Slicing a valley into transverse oscillators

(a) A particle in two dimensions has H = −∇² + V with V = 4x⁴ + 4x + (2x² + 1)²y² (ħ²/2m = 1). E₀ is its lowest energy. Bound E₀ from below by solving for y at fixed x, and from above by a trial state.
(b) As in (a), with V = 4x⁴ + 4x + (3x² + 1)²y².
(c) As in (a), with V = 4x⁴ + 4x + (4x² + 1)²y².

Bounds are rounded outwards (lower ones down, upper ones up). Gaps and percentages come from the rounded numbers as printed.

(a) At fixed x the y oscillator has energy at least 2x² + 1. So E₀ is at least the lowest level of a particle on the line, for which now V = 4x⁴ + 2x² + 4x + 1. For real W(x), integrating ‖ψ′ + Wψ‖² by parts gives H = A†A + U, with A = d/dx + W and U = V + W′ − W². As A†A ≥ 0, E₀ ≥ inf U, and a number lies under U if the difference can be written with no negative term.

With W = ax², U = (4 − a²)x⁴ + 2x² + (2a + 4)x + 1, and inf U is largest near a = −2.00. For W = −2x²,
  W′ = −4x and W² = 4x⁴
  U = 2x² + 1
  U − 1 = 2x² ≥ 0
so E₀ ≥ 1.

With W = bx + a, U = 4x⁴ + (2 − b²)x² + (4 − 2ab)x − a² + b + 1, and inf U is largest near a = 0.890 and b = 2.25. For W = 7x/3 + 5/6,
  W′ = 7/3 and W² = 49x²/9 + 35x/9 + 25/36
  U = 4x⁴ − 31x²/9 + x/9 + 95/36
  U − 9/5 = 4x⁴ − 31x²/9 + x/9 + 151/180 = 4(x² − 9/20)² + (7/45)(x + 5/14)² + 19/2100 ≥ 0
so E₀ ≥ 9/5 = 1.8.

With W = kx² + bx + a, U = (4 − k²)x⁴ − 2bkx³ + (−2ak − b² + 2)x² + (−2ab + 2k + 4)x − a² + b + 1, and inf U is largest near a = 0.732, b = 1.85 and k = −0.896. For W = −x² + 5x/3 + 2/3,
  W′ = 5/3 − 2x and W² = x⁴ − 10x³/3 + 13x²/9 + 20x/9 + 4/9
  U = 3x⁴ + 10x³/3 + 5x²/9 − 2x/9 + 20/9
  U − 11/5 = 3x⁴ + 10x³/3 + 5x²/9 − 2x/9 + 1/45 = (x + 2/3)²[3(x − 1/9)² + 1/81] + (5/81)(x + 1/15)² ≥ 0
so E₀ ≥ 11/5 = 2.2.

Upper bound, in the plane. Under ψ², let x and y be independent Gaussians with variances α and β, and means x₀ and 0. The Gaussian has ⟨H⟩ = 1/(4α) + 1/(4β) + 4x₀⁴ + 24x₀²α + 12α² + 4x₀ + β(4x₀⁴ + 24x₀²α + 4x₀² + 12α² + 4α + 1), and α = 1/6, β = 1/3 and x₀ = −1/4 give E₀ ≤ 3/2 + 3/4 − 77/192 + 161/192 = 43/16 < 2.69.

So 2.20 ≤ E₀ ≤ 2.69, a gap of 11% of the zero-point energy (4.45). Numerically (uncertified) E₀ ≈ 2.558. On the same scale the lower bounds 1.00, 1.80 and 2.20 miss it by 35%, 17% and 8.0%, and the upper by 3.0%. The problem on the line has its level near 2.493, so slicing causes 18% of the best lower bound's miss.

(b) At fixed x the y oscillator has energy at least 3x² + 1. So E₀ is at least the lowest level of a particle on the line, for which now V = 4x⁴ + 3x² + 4x + 1.

With W = ax², U = (4 − a²)x⁴ + 3x² + (2a + 4)x + 1, and inf U is largest near a = −2.00. For W = −2x²,
  W′ = −4x and W² = 4x⁴
  U = 3x² + 1
  U − 1 = 3x² ≥ 0
so E₀ ≥ 1.

With W = bx + a, U = 4x⁴ + (3 − b²)x² + (4 − 2ab)x − a² + b + 1, and inf U is largest near a = 0.840 and b = 2.38. For W = 12x/5 + 4/5,
  W′ = 12/5 and W² = 144x²/25 + 96x/25 + 16/25
  U = 4x⁴ − 69x²/25 + 4x/25 + 69/25
  U − 13/6 = 4x⁴ − 69x²/25 + 4x/25 + 89/150 = 4(x² − 3/8)² + (6/25)(x + 1/3)² + 1/240 ≥ 0
so E₀ ≥ 13/6 > 2.16.

With W = kx² + bx + a, U = (4 − k²)x⁴ − 2bkx³ + (−2ak − b² + 3)x² + (−2ab + 2k + 4)x − a² + b + 1, and inf U is largest near a = 0.701, b = 2.08 and k = −0.782. For W = −x² + 2x + 2/3,
  W′ = 2 − 2x and W² = x⁴ − 4x³ + 8x²/3 + 8x/3 + 4/9
  U = 3x⁴ + 4x³ + x²/3 − 2x/3 + 23/9
  U − 37/15 = 3x⁴ + 4x³ + x²/3 − 2x/3 + 4/45 = 3(x² + 2x/3 − 1/6)² + 1/180 ≥ 0
so E₀ ≥ 37/15 > 2.46.

Upper bound, in the plane. The Gaussian has ⟨H⟩ = 1/(4α) + 1/(4β) + 4x₀⁴ + 24x₀²α + 12α² + 4x₀ + β(9x₀⁴ + 54x₀²α + 6x₀² + 27α² + 6α + 1), and α = 1/6, β = 1/4 and x₀ = −1/4 give E₀ ≤ 3/2 + 1 − 77/192 + 953/1024 = 9307/3072 < 3.03.

So 2.46 ≤ E₀ ≤ 3.03, a gap of 12% of the zero-point energy (4.74). Numerically (uncertified) E₀ ≈ 2.853. On the same scale the lower bounds 1.00, 2.16 and 2.46 miss it by 39%, 15% and 8.3%, and the upper by 3.7%. The problem on the line has its level near 2.752, so slicing causes 26% of the best lower bound's miss.

(c) At fixed x the y oscillator has energy at least 4x² + 1. So E₀ is at least the lowest level of a particle on the line, for which now V = 4x⁴ + 4x² + 4x + 1.

With W = ax, U = 4x⁴ + (4 − a²)x² + 4x + a + 1, and inf U is largest near a = 1.66. For W = 2x,
  W′ = 2 and W² = 4x²
  U = 4x⁴ + 4x + 3
  U − 11/10 = 4x⁴ + 4x + 19/10 = 4(x² − 2/5)² + (16/5)(x + 5/8)² + 1/100 ≥ 0
so E₀ ≥ 11/10 = 1.1.

With W = bx + a, U = 4x⁴ + (4 − b²)x² + (4 − 2ab)x − a² + b + 1, and inf U is largest near a = 0.792 and b = 2.52. For W = 5x/2 + 3/4,
  W′ = 5/2 and W² = 25x²/4 + 15x/4 + 9/16
  U = 4x⁴ − 9x²/4 + x/4 + 47/16
  U − 37/15 = 4x⁴ − 9x²/4 + x/4 + 113/240 = 4(x² − 3/10)² + (3/20)(x + 5/6)² + 1/150 ≥ 0
so E₀ ≥ 37/15 > 2.46.

With W = kx² + bx + a, U = (4 − k²)x⁴ − 2bkx³ + (−2ak − b² + 4)x² + (−2ab + 2k + 4)x − a² + b + 1, and inf U is largest near a = 0.673, b = 2.29 and k = −0.684. For W = −2x²/3 + 7x/3 + 2/3,
  W′ = 7/3 − 4x/3 and W² = 4x⁴/9 − 28x³/9 + 41x²/9 + 28x/9 + 4/9
  U = 32x⁴/9 + 28x³/9 − 5x²/9 − 4x/9 + 26/9
  U − 8/3 = 32x⁴/9 + 28x³/9 − 5x²/9 − 4x/9 + 2/9 = (32/9)(x² + 7x/16 − 1/5)² + (8/81)(x + 9/10)² + 283x²/3240 ≥ 0
so E₀ ≥ 8/3 > 2.66.

Upper bound, in the plane. The Gaussian has ⟨H⟩ = 1/(4α) + 1/(4β) + 4x₀⁴ + 24x₀²α + 12α² + 4x₀ + β(16x₀⁴ + 96x₀²α + 8x₀² + 48α² + 8α + 1), and α = 1/6, β = 1/4 and x₀ = −1/6 give E₀ ≤ 3/2 + 1 − 71/324 + 88/81 = 1091/324 < 3.37.

So 2.66 ≤ E₀ ≤ 3.37, a gap of 14% of the zero-point energy (5.01). Numerically (uncertified) E₀ ≈ 3.124. On the same scale the lower bounds 1.10, 2.46 and 2.66 miss it by 40%, 13% and 9.3%, and the upper by 4.9%. The problem on the line has its level near 2.988, so slicing causes 29% of the best lower bound's miss.